Sharing out the kinetic energy in H₄³⁺ as a kite

Nuclei 1,2 (charge 1) are at height z = 0, 0.75 from the z axis, at azimuths 0° and 180°; nucleus 3 (charge 1) is at (0,0,1.5); nucleus 4 (charge 1) is at (0,0,−0.9). They are held fixed. An electron in ℝ³, at distances r₁, …, r₄ from them, has H = −½Δ − 1/r₁ − 1/r₂ − 1/r₃ − 1/r₄ in atomic units. How well do fragments of fewer than 4 nuclei bound its ground energy E from below?

Bounds are rounded outwards (lower ones down, upper ones up). Gaps, and the percentages of them closed, come from the printed bounds.

The point group C₂v makes the sites within {1,2} equivalent. The distances are
site | to 1 | to 2 | to 3 | to 4
1 | 0 | 1.5 | 1.68 | 1.17
3 | 1.68 | 1.68 | 0 | 2.4
4 | 1.17 | 1.17 | 2.4 | 0

If H is an average of Hamiltonians with charges on fewer sites, E is at least the average of their ground energies, since H's ground state is a trial state for each of these fragments. If each fragment's weight is shared among its images under C₂v, it's enough to match the total charges 2 on {1,2}, 1 on {3} and 1 on {4}. Single atoms do best with charge 4 each and the weights 1/2, 1/4 and 1/4, which gives E ≥ −8. For more sites, a search with linear programs picks weights, and charges in steps of 0.25. Pairs are certified in spheroidal coordinates, larger fragments by Birman–Schwinger.

With nearest-neighbour pairs:
−½Δ − 2/r₁ − 2/r₃ (sites 1.68 apart) ≥ −3.455, weight 1/2
−½Δ − 2/r₁ − 2/r₄ (sites 1.17 apart) ≥ −4.099, weight 1/2
The charges add up: (1/2)(2) + (1/2)(2) = 2 on {1,2}; (1/2)(2) = 1 on {3}; (1/2)(2) = 1 on {4}. So E ≥ −(1/2)(3.455) − (1/2)(4.099) ≥ −3.777.

With all pairs:
−½Δ − 2/r₁ − 2/r₂ (sites 1.5 apart) ≥ −3.644, weight 1/2
−½Δ − 2/r₃ − 2/r₄ (sites 2.4 apart) ≥ −2.946, weight 1/2
The charges add up: (1/2)(4) = 2 on {1,2}; (1/2)(2) = 1 on {3}; (1/2)(2) = 1 on {4}. So E ≥ −(1/2)(3.644) − (1/2)(2.946) ≥ −3.295.

With triples:
−½Δ − 1.5/r₁ − 1.5/r₂ − 1.25/r₃ (sites 1.5, 1.68, 1.68 apart) ≥ −3.211, weight 2/9
−½Δ − 1.25/r₁ − 1.25/r₂ − 1/r₄ (sites 1.5, 1.17, 1.17 apart) ≥ −2.776, weight 1/3
−½Δ − 1/r₁ − 1.5/r₃ − 1.5/r₄ (sites 1.68, 1.17, 2.4 apart) ≥ −2.810, weight 2/9
−½Δ − 1.25/r₁ − 1.75/r₃ − 1.5/r₄ ≥ −3.294, weight 2/9
The charges add up: (2/9)(3) + (1/3)(2.5) + (2/9)(1) + (2/9)(1.25) = 2 on {1,2}; (2/9)(1.25) + (2/9)(1.5) + (2/9)(1.75) = 1 on {3}; (1/3)(1) + (2/9)(1.5) + (2/9)(1.5) = 1 on {4}. So E ≥ −(2/9)(3.211) − (1/3)(2.776) − (2/9)(2.810) − (2/9)(3.294) ≥ −2.996.

All 4 nuclei together, with 14 Sturmian shells each, give −2.8123 ≤ E ≤ −2.8105 in 1.1 s. Gaps are measured from −2.8105.
fragments | site sets tried | lower | gap/(−E) | previous gap closed | added time
atoms | 3 | −8 | 185% | – | –
nearest-neighbour pairs | 2 | −3.777 | 34% | 81% | 0.1 s
all pairs | 4 | −3.295 | 17% | 50% | 0.1 s
triples | 3 | −2.996 | 6.6% | 62% | 12 s

By weight, the chosen pairs are 1.95 apart, against 1.60 over all 6 pairs. Searching again without one pair and its equivalents takes −3.295 to −3.774 for {3,4} and −3.765 for {1,2}. The pair bound lets each fragment choose its own state, with these uncertified moments:
state | ⟨−½Δ⟩ | ⟨1/r⟩ at 1,2 | ⟨1/r⟩ at 3 | ⟨1/r⟩ at 4
{1,2}, charges 2, 2 | 1.90 | 1.39 | – | –
{3,4}, charges 2, 2 | 1.76 | – | 1.18 | 1.18
all 4 | 1.0 | 1.06 | 0.642 | 1.06
On average they pay 1.83 of kinetic energy for 5.13 of attraction, where the real state pays 1.0 for 3.8.

The nuclei repel by at least 3.983, so the −3.777 from nearest-neighbour pairs, unlike the atoms' bound, puts this geometry above −0.5, the energy of hydrogen and 3 distant bare nuclei.